Ground-state bootstrap of two planar rotors with cosine coupling

The angles φⱼ have period 2π, and nⱼ = −i ∂/∂φⱼ has no cut-off. H = n₁² + n₂² + V, with
  V = −2 cos 2φ₁ + 2 cos(φ₁ − φ₂).
Bound the ground energy E₀ on both sides.

Bounds are rounded outwards (lower ones down, upper ones up). Gaps and growth factors come from the printed numbers, and keep two significant digits.

The ground state is invariant under (φ₁, φ₂) → (−φ₁, −φ₂) and (φ₁, φ₂) → (φ₁ + π, φ₂ + π). For an angle θ, write i[H, θ] = 2κm with [θ, m] = i, and V′ = i[m, V]. The stationarity of m sin tθ is the recursion 2κt⟨m cos tθ m⟩ = ⟨V′ sin tθ⟩ − ½κt³⟨cos tθ⟩. For instance, at t = 1:
  θ = 2φ₁: κ = 4, m = 0.5n₁, V′ = 2 sin 2φ₁ − sin(φ₁ − φ₂)
    ⟨m cos θ m⟩ = (2 − 4⟨cos 2φ₁⟩ − ⟨cos(φ₁ + φ₂)⟩ − 2⟨cos 4φ₁⟩ + ⟨cos(3φ₁ − φ₂)⟩)/16
  θ = φ₁ − φ₂: κ = 2, m = 0.5n₁ − 0.5n₂, V′ = 2 sin 2φ₁ − 2 sin(φ₁ − φ₂)
    ⟨m cos θ m⟩ = −0.25 + 0.25⟨cos(φ₁ + φ₂)⟩ − 0.25⟨cos(φ₁ − φ₂)⟩ − 0.25⟨cos(3φ₁ − φ₂)⟩ + 0.25⟨cos(2φ₁ − 2φ₂)⟩

For a real periodic F, H is the local energy ε = (H exp F)/exp F plus a positive form in the operators ∂ⱼ − ∂ⱼF. Take
  F = 0.3 cos 2φ₁ − 0.5 cos(φ₁ − φ₂)
  ∂₁F = −0.6 sin 2φ₁ + 0.5 sin(φ₁ − φ₂)
  ∂₂F = −0.5 sin(φ₁ − φ₂)
  ε = −0.43 − 0.8 cos 2φ₁ + 0.3 cos(φ₁ + φ₂) + cos(φ₁ − φ₂) + 0.18 cos 4φ₁ − 0.3 cos(3φ₁ − φ₂) + 0.25 cos(2φ₁ − 2φ₂)
A sum of squares proves ε ≥ −2.02, so E₀ ≥ −2.02. With more harmonics,
  F = 0.35 cos 2φ₁ − 0.18 cos(φ₁ + φ₂) − 0.69 cos(φ₁ − φ₂) − 0.01 cos 4φ₁ + 0.01 cos(3φ₁ − φ₂) − 0.03 cos(2φ₁ − 2φ₂)
  ε = −0.7584 − 0.5444 cos 2φ₁ + 0.1266 cos(φ₁ + φ₂) + 0.6422 cos(φ₁ − φ₂) + 0.042 cos 2φ₂ + 0.0814 cos 4φ₁ − 0.1536 cos(3φ₁ + φ₂) − 0.3902 cos(3φ₁ − φ₂) + 0.03 cos(2φ₁ + 2φ₂) + 0.2397 cos(2φ₁ − 2φ₂) − 0.028 cos 6φ₁ + 0.0072 cos(5φ₁ + φ₂) + 0.0486 cos(5φ₁ − φ₂) − 0.0696 cos(4φ₁ − 2φ₂) + 0.0828 cos(3φ₁ − 3φ₂) + 0.0008 cos 8φ₁ − 0.0012 cos(7φ₁ − φ₂) + 0.0029 cos(6φ₁ − 2φ₂) − 0.0024 cos(5φ₁ − 3φ₂) + 0.0036 cos(4φ₁ − 4φ₂)
Now ε ≥ −1.59, so E₀ ≥ −1.59.

At level L, an operator O combines products of up to L of V's exponentials, and of up to L − 1 with one nⱼ. Every state has ⟨O†O⟩ ≥ 0, and the ground state is stationary and has ⟨O†[H, O]⟩ ≥ 0 too. The least and greatest ⟨H⟩ that they allow bound E₀, by exactly checked semidefinite duals. The gap is from the lower bound to the best trial energy, relative to the energy gained from V, −E₀ ≈ 1.29.

L | operators | lower, from ⟨O†O⟩ alone | lower | upper | gap | seconds
1 | 7 | −1.73 | −1.56 | none | 0.21 | 0.05
2 | 23 | −1.347 | −1.305 | 0.28 | 0.0084 | 0.1
3 | 51 | −1.3034 | −1.294147 | −0.90 | 3.5×10⁻⁵ | 1
4 | 91 | −1.2955 | −1.29410179 | −1.03 | 1.2×10⁻⁷ | 9

Trial states give E₀ ≤ −1.14 (a product state) and E₀ ≤ −1.29410164 (all |nⱼ| ≤ 15). The bootstrap's upper bound can't pass about −1.217, the ground energy with n shifted by (0, 0.5), whose commutators are the same. With constraints left out at level 3:

restriction | lower | distance from the best trial energy grows by
no exponential multiplies an nⱼ | −1.321 | ×590
only multiples of one term's angle | −1.3034 | ×200
⟨O†[H, O]⟩ ≥ 0 only at level 2, stationarity kept | −1.2958 | ×37
no product of three exponentials | −1.29462 | ×11
no new operator uses 2φ₁ | −1.3006 | ×140

The constraints bound other means too. The last two columns are uncertified.

mean of | certified at level 3, with ⟨H⟩ ≤ the trial energy | an optimum of ⟨O†O⟩ ≥ 0 at level 1 | product state
cos(φ₁ − φ₂) | [−0.6478, −0.6452] | −0.68 | −0.61
cos 2φ₁ | [0.4711, 0.4740] | 0.56 | 0.55
n₁² | [0.6373, 0.6432] | 0.49 | 0.81
n₁n₂ | [−0.1719, −0.1694] | −0.11 | 0 within 10⁻⁴
n₂² | [0.3020, 0.3055] | 0.26 | 0.37

Second-order perturbation theory gives −1.500, which is provably too low. The harmonic approximation min V + ½Σω, with min V ≈ −4 and ω ≈ 1.75, 4.58, gives −0.835, which is provably too high.